Ising model on the double hcp lattice, with J₁, J₁′, J₁″ and Y

The infinite double hcp lattice has sites (0,0,0), (0,0,2) of type A and (0,1,−1), (1,0,1) of type B, repeated with periods (1,1,0), (−1,2,0) and (0,0,4), with metric R² = x² + xy + y² + 2z². Each site has a spin σ = ±1, and H = Σ J σᵢσⱼ + Σ Y σᵢσⱼσₖσₗ, counting each pair once, with couplings labelled by symmetry class. Y acts on every image of the regular tetrahedron (2,−1,0), (0,0,0), (1,1,0), (1,0,1) (1 per site).

class | R² | example | pairs per site
1 | 3 | (0,0,0) to (1,0,1), A–B | 3
1′ | 3 | (0,0,0) to (1,1,0), A–A | 3/2
1″ | 3 | (1,0,1) to (0,2,1), B–B | 3/2

Bound the ground-state energy per site, E₀, for (J₁, J₁′, J₁″, Y) = (4, 1, 4, 1), (−5, 1, 5, −1) and (10, −9, 9, −5).

With spatial averages C = ⟨σᵢσⱼ⟩ and U = ⟨σᵢσⱼσₖσₗ⟩, the energy per site is E = 3J₁C₁ + (3/2)J₁′C₁′ + (3/2)J₁″C₁″ + YU. An inequality that holds in every state of a small cluster can be averaged over all the cluster's symmetry images. That makes it a linear constraint on these moments in any configuration, periodic or not. Below, a, b, c, … are the values on a cluster's sites, in order, and brackets give the classes of their pairs. Each step adds a constraint that the last optimum violates, and minimizes E again. The steps were picked from a wider search, with the final certificate known.

For (4, 1, 4, 1), E = 12C₁ + (3/2)C₁′ + 6C₁″ + U. Term by term, E ≥ −41/2 at the moments (C₁, C₁′, C₁″, U) = (−1, −1, −1, −1).
On the equilateral triangle a (0,0,0), b (0,−1,1), c (1,0,1) [ab, ac in class 1; bc in 1″], ⟨(a+b+c)²⟩ = 3 + 4C₁ + 2C₁″ ≥ 1, as the sum is odd, so L₁ = 1 + 2C₁ + C₁″ ≥ 0. It was −2 at the last optimum; now linear programming gives E ≥ −17/2 at (−1, −1, 1, −1).
On the equilateral triangle a (2,−1,0), b (0,0,0), c (1,1,0) [all pairs in class 1′], (a+b+c)² ≥ 1 gives L₂ = 1 + 3C₁′ ≥ 0. It was −2; now E ≥ −15/2 at (−1, −1/3, 1, −1).
On the regular tetrahedron a (2,−1,0), b (0,0,0), c (1,1,0), d (1,0,1) [ad, bd, cd in 1; ab, ac, bc in 1′; abcd in U], ⟨(1−a)(1−b)(1−c)(1−d) + (1+a)(1+b)(1+c)(1+d)⟩ = 2 + 6C₁ + 6C₁′ + 2U, so L₃ = 1 + 3C₁ + 3C₁′ + U ≥ 0. It was −4; now E ≥ −7 at (0, 0, −1, −1).
On (1,0,1), (2,1,1), (0,2,1) [all pairs in class 1″], (a+b+c)² ≥ 1 gives L₄ = 1 + 3C₁″ ≥ 0. It was −2; now E ≥ −13/2 at (−1/3, 1/3, −1/3, −1).
The certificate is E + 13/2 = (21/4)L₁ + (1/2)L₃ + (1/4)L₄ + (1/2)(1 + U), in which no term is negative. From above, a search of periodic cells suggests σ = −1 only where 7x − y ≡ 0, 1, 4, 6, 9, 11, 14, 15, 17, 19, 20, 22 mod 24 (32-site cell). Per cell 64 of 96, 16 of 48 and 32 of 48 pairs are antiparallel, which matches the optimum, so E₀ = −13/2.
Relative to the ordering energy (a uniformly random configuration’s energy minus this one’s), 13/2, the gap went 215%, 31%, 15%, 7.7%, 0, and dropping one constraint reopens it to 108% (L₁), 15% (L₃) or 7.7% (L₄). For general couplings the multipliers are (6J₁ − 3J₁′)/4 on L₁, J₁′/2 on L₃, (J₁′ + 2J₁″ − 2J₁)/4 on L₄ and (2Y − J₁′)/2 on (1 + U). Varying J₁″ alone, the proof holds for J₁″ ≥ 7/2. Below 7/2 the structure is beaten by σ = +1 on type A and σ = −1 on type B, with moments (−1, 1, 1, −1).

For (−5, 1, 5, −1), E = −15C₁ + (3/2)C₁′ + (15/2)C₁″ − U. With L₁ to L₄, E ≥ −19 at (1, −1/3, −1/3, 1).
On the sites of L₁, (b+c−a)² ≥ 1 gives L₅ = 1 − 2C₁ + C₁″ ≥ 0. It was −4/3; now E ≥ −9 at (1, −1/3, 1, 1).
On (0,0,0), (1,1,0), (1,0,1) [ac, bc in 1; ab in 1′], (a+b−c)² ≥ 1 gives L₆ = 1 − 2C₁ + C₁′ ≥ 0. It was −4/3, but (1/3, −1/3, −1/3, 1) still reaches −9.
On the sites of L₃, ⟨(1−a)(1−b)(1−c)(1+d) + (1+a)(1+b)(1+c)(1−d)⟩ = 2 − 6C₁ + 6C₁′ − 2U, so L₇ = 1 − 3C₁ + 3C₁′ − U ≥ 0. It was −2; now E ≥ −8 at (1/3, 1/3, −1/3, 1).
The certificate is E + 8 = (1/4)L₄ + (27/4)L₅ + (1/2)L₇ + (1/2)(1 − U). Take σ = −1 only where 7x − y ≡ 0, 1, 2, 3, 4, 7, 9, 10, 17, 18, 20, 23 mod 24 (32-site cell). Per cell 32 of 96, 16 of 48 and 32 of 48 pairs are antiparallel, which matches the optimum, so E₀ = −8.
Relative to the ordering energy, 8, the gap went 138%, 13%, 13%, 0, and dropping one constraint reopens it to 6.3% (L₄), 113% (L₅) or 13% (L₇). For general couplings the multipliers are (2J₁ + J₁′ + 2J₁″)/4 on L₄, (−6J₁ − 3J₁′)/4 on L₅, J₁′/2 on L₇ and (−J₁′ − 2Y)/2 on (1 − U). Varying Y alone, the proof holds for Y ≤ −1/2. Above −1/2 the structure is beaten by σ = −1 only where x + y + z ≡ 0 mod 2 (8-site cell), with moments (1/3, −1/3, −1/3, −1).

For (10, −9, 9, −5), E = 30C₁ − (27/2)C₁′ + (27/2)C₁″ − 5U. With L₁ to L₇, E ≥ −35 at (−1, 1, 1, 1).
On the regular tetrahedron a (2,−1,0), b (0,0,0), c (1,1,0), d (1,0,1), add these lines, whose means follow the arrows:
  ad + bd + cd → 3C₁
  −(ab + ac + bc) → −3C₁′
  −3abcd → −3U
Over 2⁴ states the least sum is −3, so L₈ = 1 + C₁ − C₁′ − U ≥ 0. It was −2; now E ≥ −79/3 at (−1/3, 1, −1/3, −1/3).
The certificate is E + 79/3 = (25/2)L₁ + (1/3)L₄ + 5L₈ + (17/2)(1 − C₁′). Take σ = −1 only where 2x + 2y + 3z ≡ 1, 3 mod 6 (12-site cell). Per cell 24 of 36, 0 of 18 and 12 of 18 pairs are antiparallel, which matches the optimum, so E₀ = −79/3.
Relative to the ordering energy, 79/3, the gap went 33%, 0, and dropping one constraint reopens it to 63% (L₁), 2.5% (L₄) or 33% (L₈). As U = −1/3 + (1/2)L₁ − (1/6)L₄ − L₈ + (1 − C₁′), any configuration within ε of E₀ has −1/3 − (1/2)ε ≤ U ≤ −1/3 + (2/17)ε.

The searches whose results were kept took 0.1 s, with candidate clusters and inequalities already listed.